3-state Potts model on the close-packed bilayer, with J₁, J₁′, J₃ and J₃′

The infinite close-packed bilayer consists of the integer points (x, y, z) with z = 0 or 1 and x − y ≡ z mod 3, with metric R² = x² + xy + y² + 2z². Each site has one of 3 colours s, and H = Σ J δ(sᵢ, sⱼ), counting each pair once, with couplings labelled by symmetry class.

class | R² | example | pairs per site
1 | 3 | (0,0,0) to (1,1,0), Δz = 0 | 3
1′ | 3 | (0,0,0) to (1,0,1), Δz = ±1 | 3/2
3 | 9 | (0,0,0) to (3,0,0), Δz = 0 | 3
3′ | 9 | (0,0,0) to (2,1,1), Δz = ±1 | 3

Bound the ground-state energy per site, E₀, for (J₁, J₁′, J₃, J₃′) = (4, −4, 1, 4), (3, −1, 3, −1), (8, 9, 8, 3) and (10, 10, 11, 6).

With spatial averages P = ⟨δ(sᵢ, sⱼ)⟩, the energy per site is E = 3J₁P₁ + (3/2)J₁′P₁′ + 3J₃P₃ + 3J₃′P₃′. An inequality that holds in every state of a small cluster can be averaged over all the cluster's symmetry images. That makes it a linear constraint on these moments in any configuration, periodic or not. Below, a, b, c, … are the values on a cluster's sites, in order, and brackets give the classes of their pairs. Each step adds a constraint that the last optimum violates, and minimizes E again. The steps were picked from a wider search, with the final certificate known.

For (4, −4, 1, 4), E = 12P₁ − 6P₁′ + 3P₃ + 12P₃′. Term by term, E ≥ −6 at the moments (P₁, P₁′, P₃, P₃′) = (0, 1, 0, 0).
On the equilateral triangle a (0,0,0), b (1,1,0), c (1,0,1) [ab in class 1; ac, bc in 1′], weights 1, 1, −1 give ⟨Σ N²⟩ = 3 + 2P₁ − 4P₁′ ≥ 1, or L₁ = 1 + P₁ − 2P₁′ ≥ 0. Here N is the total weight of the sites of one colour, and 3 integers with a given sum have the least Σ N² when as equal as possible. It was −1 at the last optimum; now linear programming gives E ≥ −3 at (0, 1/2, 0, 0).
On the rhombus a (2,−1,0), b (0,0,0), c (3,0,0), d (1,1,0) [ab, ac, ad, bd, cd in 1; bc in 3], unit weights give ⟨Σ N²⟩ = 4 + 10P₁ + 2P₃ ≥ 4+1+1, or L₂ = −1 + 5P₁ + P₃ ≥ 0. It was −1; now E ≥ −6/5 at (1/5, 3/5, 0, 0).
On the regular tetrahedron a (2,−1,0), b (0,0,0), c (1,1,0), d (1,0,1) [ab, ac, bc in 1; ad, bd, cd in 1′], weights 1, 1, 1, −1 give ⟨Σ N²⟩ = 4 + 6P₁ − 6P₁′ ≥ 1+1, or L₃ = 1 + 3P₁ − 3P₁′ ≥ 0. It was −1/5; now E ≥ −4/5 at (1/5, 8/15, 0, 0).
On the centred triangle a (0,0,0), b (3,0,0), c (1,1,0), d (0,3,0) [ac, bc, cd in 1; ab, ad, bd in 3], unit weights give ⟨Σ N²⟩ = 4 + 6P₁ + 6P₃ ≥ 4+1+1, or L₄ = −1 + 3P₁ + 3P₃ ≥ 0. It was −2/5; now E ≥ −1/2 at (1/6, 1/2, 1/6, 0).
On a (2,−1,0), b (0,0,0), c (3,0,0), d (1,1,0), e (1,0,1), f (0,2,1) [ab, ac, ad, bd, cd, ef in 1; ae, be, de, df in 1′; bf, ce in a further class 2, with R² = 6; bc in 3; af, cf in 3′], weights 1, 1, 1, 1, −1, 1 give ⟨Σ N²⟩ = 6 + 8P₁ − 4P₁′ + 2P₃ + 4P₃′ ≥ 4+1+1, or L₅ = 4P₁ − 2P₁′ + P₃ + 2P₃′ ≥ 0. It was −1/6; now E ≥ 0 at (1/9, 4/9, 4/9, 0).
The certificate is E = 3L₅ + 6P₃′, in which no term is negative. From above, a search of periodic cells suggests colour 1 at (2,−1,0), (0,0,0), (4,1,0), (0,−1,1), (1,0,1), (5,1,1); colour 2 at (3,0,0), (−1,2,0), (1,4,0), (4,0,1), (−1,1,1), (0,5,1); otherwise colour 3, with periods (3,3,0), (−3,6,0) (18-site cell). Per cell 18 of 54, 18 of 27, 0 of 54 and 0 of 54 pairs are alike, and the moments are (1/3, 2/3, 0, 0), so E₀ = 0.
Relative to the ordering energy (a uniformly random configuration’s energy minus this one’s), 7, the gap went 86%, 43%, 17%, 11%, 7.1%, 0, and dropping one constraint reopens it to 7.1% (L₅). The simpler choice of colour 1 where x − y ≡ 0, 7 mod 9; colour 2 for 1, 3; otherwise colour 3 (6-site cell) has moments (1/3, 1/3, 0, 0), so the certificate's nonzero term is L₅ = 2/3, and it lies 3·(2/3) = 2 above the lower bound.

For (3, −1, 3, −1), E = 9P₁ − (3/2)P₁′ + 9P₃ − 3P₃′. With L₁ to L₅, E ≥ −1 at (1/3, 2/3, 0, 1).
On (0,0,0), (−1,2,0), (2,1,1) [ab in 1; ac, bc in 3′], weights 1, 1, −1 give ⟨Σ N²⟩ = 3 + 2P₁ − 4P₃′ ≥ 1, or L₆ = 1 + P₁ − 2P₃′ ≥ 0. It was −2/3; now E ≥ 0 at (1/3, 2/3, 0, 2/3).
On (0,0,0), (0,3,0), (1,0,1) [ac in 1′; ab in 3; bc in 3′], weights 1, 1, −1 give ⟨Σ N²⟩ = 3 − 2P₁′ + 2P₃ − 2P₃′ ≥ 1, or L₇ = 1 − P₁′ + P₃ − P₃′ ≥ 0. It was −1/3; now E ≥ 2/5 at (1/5, 8/15, 2/15, 3/5).
On the tetrahedron a (0,0,0), b (1,1,0), c (−1,2,0), d (0,−1,1) [ab, ac, bc in 1; ad in 1′; bd, cd in 3′], weights 1, 1, 1, −1 give ⟨Σ N²⟩ = 4 + 6P₁ − 2P₁′ − 4P₃′ ≥ 1+1, or L₈ = 1 + 3P₁ − P₁′ − 2P₃′ ≥ 0. It was −2/15; now E ≥ 3/7 at (5/21, 10/21, 2/21, 13/21).
On (0,0,0), (0,2,1) [in class 2], unit weights give ⟨Σ N²⟩ = 2 + 2P₂ ≥ 1+1, or P₂ ≥ 0. On a (0,0,0), b (0,3,0), c (1,0,1), d (−1,1,1), e (2,1,1) [cd, ce in 1; ac, ad in 1′; be in 2; ab, de in 3; ae, bc, bd in 3′], weights −1, −1, 1, 1, 1 give ⟨Σ N²⟩ = 5 + 4P₁ − 4P₁′ + 4P₃ − 6P₃′ − 2P₂ ≥ 1, or 2 + 2P₁ − 2P₁′ + 2P₃ − 3P₃′ − P₂ ≥ 0. Adding these two cancels P₂ and leaves L₉ = 2 + 2P₁ − 2P₁′ + 2P₃ − 3P₃′ ≥ 0. It was −1/7; now E ≥ 1/2 at (1/3, 1/3, 0, 2/3).
The certificate is E − 1/2 = (5/2)L₄ + (1/2)L₆ + (1/2)L₇ + (1/2)L₉. Take colour 1 at (0,0,0), (2,2,0), (1,4,0), (1,0,1), (2,1,1), (0,5,1); colour 2 at (4,1,0), (−1,2,0), (0,3,0), (0,−1,1), (−1,1,1), (1,3,1); otherwise colour 3, with periods (3,3,0), (−3,6,0) (18-site cell). Per cell 18 of 54, 9 of 27, 0 of 54 and 36 of 54 pairs are alike, which matches the optimum, so E₀ = 1/2.
Relative to the ordering energy, 9/2 − 1/2 = 4, the gap went 38%, 13%, 2.5%, 1.8%, 0, and dropping one constraint reopens it to 24% (L₄), 4.2% (L₆) or 1.8% (L₉). Dropping just L₇ costs nothing. For general couplings the multipliers are (J₁′ + 2J₃)/2 on L₄, (3J₁′ + 2J₃ − 2J₁ − 4J₃′)/2 on L₆, (3J₁′ + 8J₃ − 8J₁ − 4J₃′)/2 on L₇ and (4J₁ − 3J₁′ − 4J₃ + 2J₃′)/2 on L₉. Varying J₃′ alone, the proof holds for −3/2 ≤ J₃′ ≤ −3/4.

For (8, 9, 8, 3), E = 24P₁ + (27/2)P₁′ + 24P₃ + 9P₃′. With L₁ to L₉, E ≥ 8 at (1/6, 0, 1/6, 0).
On the tetrahedron a (0,0,0), b (0,3,0), c (1,0,1), d (−1,1,1) [cd in 1; ac, ad in 1′; ab in 3; bc, bd in 3′], unit weights give ⟨Σ N²⟩ = 4 + 2P₁ + 4P₁′ + 2P₃ + 4P₃′ ≥ 4+1+1, or L₁₀ = −1 + P₁ + 2P₁′ + P₃ + 2P₃′ ≥ 0. It was −2/3; now E ≥ 11 at (1/6, 0, 1/6, 1/3).
The certificate is E − 11 = (13/2)L₄ + (9/2)L₁₀ + (9/2)P₁′. Take colour 1 at (0,0,0), (2,2,0), (1,4,0), (4,0,1), (5,1,1), (0,2,1); colour 2 at (4,1,0), (−1,2,0), (0,3,0), (1,0,1), (2,1,1), (0,5,1); otherwise colour 3, with periods (3,3,0), (−3,6,0) (18-site cell). Per cell 18 of 54, 0 of 27, 0 of 54 and 18 of 54 pairs are alike, and the moments are (1/3, 0, 0, 1/3), so E₀ = 11.
Relative to the ordering energy, 47/2 − 11 = 25/2, the gap went 24%, 0, and dropping one constraint reopens it to 21% (L₄) or 24% (L₁₀). The simpler choice of colour 1 at (0,0,0), (0,2,1); colour 2 at (0,3,0), (1,0,1), (2,1,1); otherwise colour 3, with periods (2,2,0), (−2,4,0) (8-site cell) has moments (1/6, 1/6, 1/6, 1/6), so the certificate's nonzero term is P₁′ = 1/6, and it lies (9/2)·(1/6) = 3/4 above the lower bound.

For (10, 10, 11, 6), E = 30P₁ + 15P₁′ + 33P₃ + 18P₃′. With L₁ to L₁₀, E ≥ 15 at (1/3, 1/3, 0, 0).
The certificate is E − 15 = (15/2)L₄ + (15/2)L₁₀ + 3P₃ + 3P₃′. Take colour 1 where x − y ≡ 0, 7 mod 9; colour 2 for 1, 3; otherwise colour 3 (6-site cell). Per cell 6 of 18, 3 of 9, 0 of 18 and 0 of 18 pairs are alike, which matches the optimum, so E₀ = 15.
Relative to the ordering energy, 32 − 15 = 17, dropping one constraint reopens the gap to 18% (L₄) or 29% (L₁₀). As P₁ = 1/3 + (1/3)L₄ − P₃, any configuration within ε of E₀ has 1/3 − (1/3)ε ≤ P₁ ≤ 1/3 + (2/45)ε.

The searches whose results were kept took 0.3 s.